A particle in a wavy disc with the harmonics 3, 4 and 6

A hard wall follows (0.6ρ cos t, ρ sin t), with ρ = 1 + 0.05 cos 3t + 0.05 cos 4t − 0.02 cos 6t. Bound the lowest eigenvalue λ of the continuum −∇² inside.

Bounds, including those on the sums u and v, are rounded outwards (lower ones down, upper ones up). Percentages come from the printed bounds.

The area is 0.60162π, so Faber–Krahn gives λ ≥ 9.612. In polar coordinates, these two sums solve −∇²ψ = k²ψ exactly, for k = 3.27 and 3.34:

u = J₀(3.27r) + 0.07 J₁(3.27r) cos θ − 0.6 J₂(3.27r) cos 2θ + 0.22 J₃(3.27r) cos 3θ + 0.3 J₄(3.27r) cos 4θ − 0.13 J₅(3.27r) cos 5θ − 4.9 J₆(3.27r) cos 6θ
v = J₀(3.34r) + 0.07 J₁(3.34r) cos θ − 0.53 J₂(3.34r) cos 2θ + 0.25 J₃(3.34r) cos 3θ + 0.12 J₄(3.34r) cos 4θ − 0.32 J₅(3.34r) cos 5θ − 3.6 J₆(3.34r) cos 6θ

Along the part of the wall that symmetry doesn't repeat, with each term rounded to four decimals and left out if that gives zero:

t | r, θ | u on the wall | v on the wall
0° | 0.648, 0.0° | 0.1559 + 0.0396 − 0.2272 + 0.0327 + 0.0125 − 0.0012 − 0.0082 = 0.0041 | 0.1303 + 0.0393 − 0.2056 + 0.0390 + 0.0054 − 0.0032 − 0.0068 = −0.0016
15° | 0.673, 24.1° | 0.1099 + 0.0355 − 0.1583 + 0.0109 − 0.0016 + 0.0007 + 0.0082 = 0.0053 | 0.0839 + 0.0351 − 0.1430 + 0.0131 − 0.0007 + 0.0020 + 0.0068 = −0.0028
30° | 0.718, 43.9° | 0.0308 + 0.0268 − 0.0097 − 0.0276 − 0.0178 + 0.0015 + 0.0017 = 0.0057 | 0.0043 + 0.0263 − 0.0088 − 0.0328 − 0.0077 + 0.0040 + 0.0014 = −0.0133
45° | 0.754, 59.0° | −0.0315 + 0.0182 + 0.1246 − 0.0462 − 0.0118 − 0.0010 − 0.0191 = 0.0332 | −0.0579 + 0.0177 + 0.1119 − 0.0550 − 0.0051 − 0.0027 − 0.0158 = −0.0069
60° | 0.829, 70.9° | −0.1479 + 0.0100 + 0.2219 − 0.0475 + 0.0068 − 0.0036 − 0.0135 = 0.0262 | −0.1727 + 0.0096 + 0.1980 − 0.0562 + 0.0029 − 0.0098 − 0.0111 = −0.0393
75° | 0.968, 80.9° | −0.3111 + 0.0031 + 0.2762 − 0.0342 + 0.0373 − 0.0050 + 0.0428 = 0.0091 | −0.3288 + 0.0028 + 0.2426 − 0.0401 + 0.0159 − 0.0134 + 0.0351 = −0.0859
90° | 1.070, 90.0° | −0.3800 + 0.2753 + 0.0613 + 0.1244 = 0.0810 | −0.3891 + 0.2378 + 0.0259 + 0.1017 = −0.0237
105° | 1.037, 99.1° | −0.3629 − 0.0020 + 0.2681 + 0.0377 + 0.0453 + 0.0066 + 0.0612 = 0.0540 | −0.3750 − 0.0017 + 0.2329 + 0.0440 + 0.0192 + 0.0177 + 0.0501 = −0.0128
120° | 0.921, 109.1° | −0.2641 − 0.0077 + 0.2292 + 0.0576 + 0.0094 + 0.0057 − 0.0238 = 0.0063 | −0.2849 − 0.0071 + 0.2026 + 0.0678 + 0.0040 + 0.0152 − 0.0195 = −0.0219
135° | 0.813, 121.0° | −0.1232 − 0.0164 + 0.1314 + 0.0540 − 0.0151 + 0.0014 − 0.0288 = 0.0033 | −0.1486 − 0.0158 + 0.1174 + 0.0641 − 0.0065 + 0.0038 − 0.0238 = −0.0094
150° | 0.718, 136.1° | 0.0308 − 0.0268 − 0.0097 + 0.0276 − 0.0178 − 0.0015 + 0.0017 = 0.0043 | 0.0043 − 0.0263 − 0.0088 + 0.0328 − 0.0077 − 0.0040 + 0.0014 = −0.0083
165° | 0.628, 155.9° | 0.1928 − 0.0366 − 0.1461 − 0.0093 − 0.0012 − 0.0005 + 0.0056 = 0.0047 | 0.1677 − 0.0363 − 0.1324 − 0.0111 − 0.0005 − 0.0014 + 0.0046 = −0.0094
180° | 0.588, 180.0° | 0.2686 − 0.0406 − 0.2011 − 0.0257 + 0.0088 + 0.0008 − 0.0047 = 0.0061 | 0.2447 − 0.0405 − 0.1827 − 0.0308 + 0.0038 + 0.0021 − 0.0039 = −0.0073

A fine grid with a bound on the second derivative proves u ≥ 0.0032 and v ≤ −0.0013 on the whole wall. As v(0) = 1, a nodal domain of v lies inside, so λ ≤ 3.34² = 11.1556. If u were negative somewhere inside, that nodal domain would have the level 3.27², and so by Faber–Krahn an area of at least 0.5408π. For r ≤ 0.3, |Jₘ(x)| ≤ (x/2)ᵐ/m! gives u ≥ J₀(0.981) − 0.112 > 0. The remaining area 0.51162π is too small. So u is positive, and by Barta λ ≥ 3.27² = 10.6929. Linear programs for the coefficients, which must leave a margin for the gaps in the grid, give:

highest order | lower | upper | gap/upper | time
0 | 5.0 | 16.8 | 70% | 0.2 s
1 | 5.0 | 15.2 | 67% | 0.3 s
2 | 9.8 | 12.1 | 19% | 0.3 s
4 | 10.47 | 11.28 | 7.2% | 0.4 s
7 | 10.77 | 11.05 | 2.5% | 0.5 s
11 | 10.855 | 10.940 | 0.78% | 0.7 s
17 | 10.880 | 10.916 | 0.33% | 1.1 s

The best lower bound, 10.880, beats Faber–Krahn by 13%.